Classical spins with Dzyaloshinskii–Moriya and single-ion terms on the honeycomb lattice, with J₁, D₁ and A

The infinite honeycomb lattice consists of the integer points (x, y) with x − y not divisible by 3, with metric R² = x² + xy + y². Each site has a classical unit vector S in three dimensions, and each pair of class 1 has the energy J₁ S·S′ + D₁ n·(S×S′). For the separation (x, y) from S to S′, n is the shortest integer vector along (x + y, −x, −y). Each site adds A(S_x + S_y + S_z)².

class | R² | example | pairs per site
1 | 1 | (1,0) to (0,1) | 3/2

Bound the ground-state energy per site, E₀, for (J₁, D₁, A) = (2, 3, −1), (−1, −6, −2), (−1, 2, 1) and (1, 3, 2).

Decimal bounds are rounded outwards (lower ones down, upper ones up). Gaps come from the printed bounds.

The Luttinger–Tisza method relaxes |S| = 1 on every site to ⟨|S|²⟩ = 1 on average. The energy is then a quadratic form in Fourier modes, so E₀ ≥ min λ(k), where λ is the lowest eigenvalue of Λ = ½ Σ M e^(ik·r), summed over the separations r from one sublattice to another, with M the matrix of a bond S·MS′ (and twice the single-ion matrix at r = 0). Here k·r = ux + vy, and the sublattices are those of (0,1) and (1,0). The nonzero upper entries are
Λ(1x,1x) = Λ(1x,1y) = Λ(1x,1z) = Λ(1y,1y) = Λ(1y,1z) = Λ(1z,1z) = Λ(2x,2x) = Λ(2x,2y) = Λ(2x,2z) = Λ(2y,2y) = Λ(2y,2z) = Λ(2z,2z) = A
Λ(1x,2x) = Λ(1y,2y) = Λ(1z,2z) = (1/2)J₁(e^(i(u−v)) + e^(iv) + e^(−iu))
Λ(1x,2y) = (1/2)D₁(e^(i(u−v)) − e^(iv))
Λ(1x,2z) = (1/2)D₁(e^(i(u−v)) − e^(−iu))
Λ(1y,2x) = −(1/2)D₁(e^(i(u−v)) − e^(iv))
Λ(1y,2z) = (1/2)D₁(e^(iv) − e^(−iu))
Λ(1z,2x) = −(1/2)D₁(e^(i(u−v)) − e^(−iu))
Λ(1z,2y) = −(1/2)D₁(e^(iv) − e^(−iu))

Symmetric points of the zone, with some exact eigenvalues, are:
k₁ = (0°, 0°): −3J₁/2 (×2), 3J₁/2 (×2), (6A − 3J₁)/2, (3J₁ + 6A)/2
k₂ = (120°, 0°): 0 (×2), and four more
k₃ = (120°, 60°): −J₁/2, J₁/2, and four more

For (2, 3, −1), the largest singular value of M is √22 in class 1, and the single-ion term is at least −3, so term by term E₀ ≥ −(3/2)·√22 − 3 ≥ −10.04.
In floating point, λ = −6, −6.2434, −6.4244 at the symmetric points. The least found is −7.1164, at k = (64.8°, 0°). A grid of N steps along each reciprocal period misses at most B(2π/N)²/8, where B sums bounds on Λ's second derivatives in those phases. With B = 14/3, the grids N = 8, 64, 8192 (refined only where needed, in interval arithmetic) have the least λ = −7.0970, −7.11617, −7.11636, and so prove E₀ ≥ −7.46, −7.1218, −7.1164, in 0.5 s. The eigenvector there is elliptical, with axis ratio 0.63 on the first sublattice.
Noncoplanar spins, optimized in the 12-site cell with periods (3,−3), (3,3) (directions not listed), have energies per site, coupling by coupling, of (−1.8803, −3.1116, −2.0588) and E ≤ −7.0507. So −7.1164 ≤ E₀ ≤ −7.0507. Relative to the size of the upper bound, the gaps were 42% (terms) and 0.93% (Luttinger–Tisza).

For (−1, −6, −2), the largest singular value of M is √73 in class 1, and the single-ion term is at least −6, so term by term E₀ ≥ −(3/2)·√73 − 6 ≥ −18.82.
Here λ = −15/2, −12.4868, −12.1788 at the symmetric points. The least found is −12.5604, at k = (106.4°, 0°). With B = 22/3, the grids N = 8, 64, 8192 have the least λ = −12.5210, −12.5602, −12.56036, and so prove E₀ ≥ −13.09, −12.5691, −12.5604, in 0.2 s. The eigenvector there is elliptical, with axis ratio 0.53 on the first sublattice.
Noncoplanar spins, optimized in the 8-site cell with periods (3,0), (−2,4) (directions not listed), have energies (−0.42757, −7.96192, −4.03279) and E ≤ −12.4222. So −12.5604 ≤ E₀ ≤ −12.4222. The gaps were 52% (terms) and 1.1% (Luttinger–Tisza).

For (−1, 2, 1), the largest singular value of M is 3 in class 1, and the single-ion term is at least 0, so term by term E₀ ≥ −(3/2)·3 = −9/2.
Here λ = −3/2, −1.8541, −1.9641 at the symmetric points. The least found is −2.1742, at k = (80°, 40°). With B = 26/9, the grids N = 8, 64, 8192 have the least λ = −2.1621, −2.1739, −2.1742, and so prove E₀ ≥ −2.39, −2.1774, −2.1743, in 0.3 s. The eigenvector there is elliptical, with axis ratio 0.52 on the first sublattice.
Noncoplanar spins, optimized in the 16-site cell with periods (5,−4), (1,4) (directions not listed), have energies (−0.8434, −2.0318, 0.7297) and E ≤ −2.1455. So −2.1743 ≤ E₀ ≤ −2.1455. The gaps were 110% (terms) and 1.3% (Luttinger–Tisza).

For (1, 3, 2), the largest singular value of M is √19 in class 1, and the single-ion term is at least 0, so term by term E₀ ≥ −(3/2)·√19 ≥ −6.54.
Here λ = −3/2, −2.4083, −5/2 at the symmetric points. The least found is −2.5881, at k = (46°, −46°). With B = 4, the grids N = 8, 64, 8192 have the least λ = −2.5870, −2.5877, −2.58809, and so prove E₀ ≥ −2.90, −2.5926, −2.5881, in 0.3 s. The eigenvector there is elliptical, with axis ratio 0.41 on the first sublattice.
Noncoplanar spins, optimized in the 8-site cell with periods (3,0), (−2,4) (directions not listed), have energies (−0.39705, −3.43503, 1.27979) and E ≤ −2.5522. So −2.5881 ≤ E₀ ≤ −2.5522. The gaps were 156% (terms) and 1.4% (Luttinger–Tisza).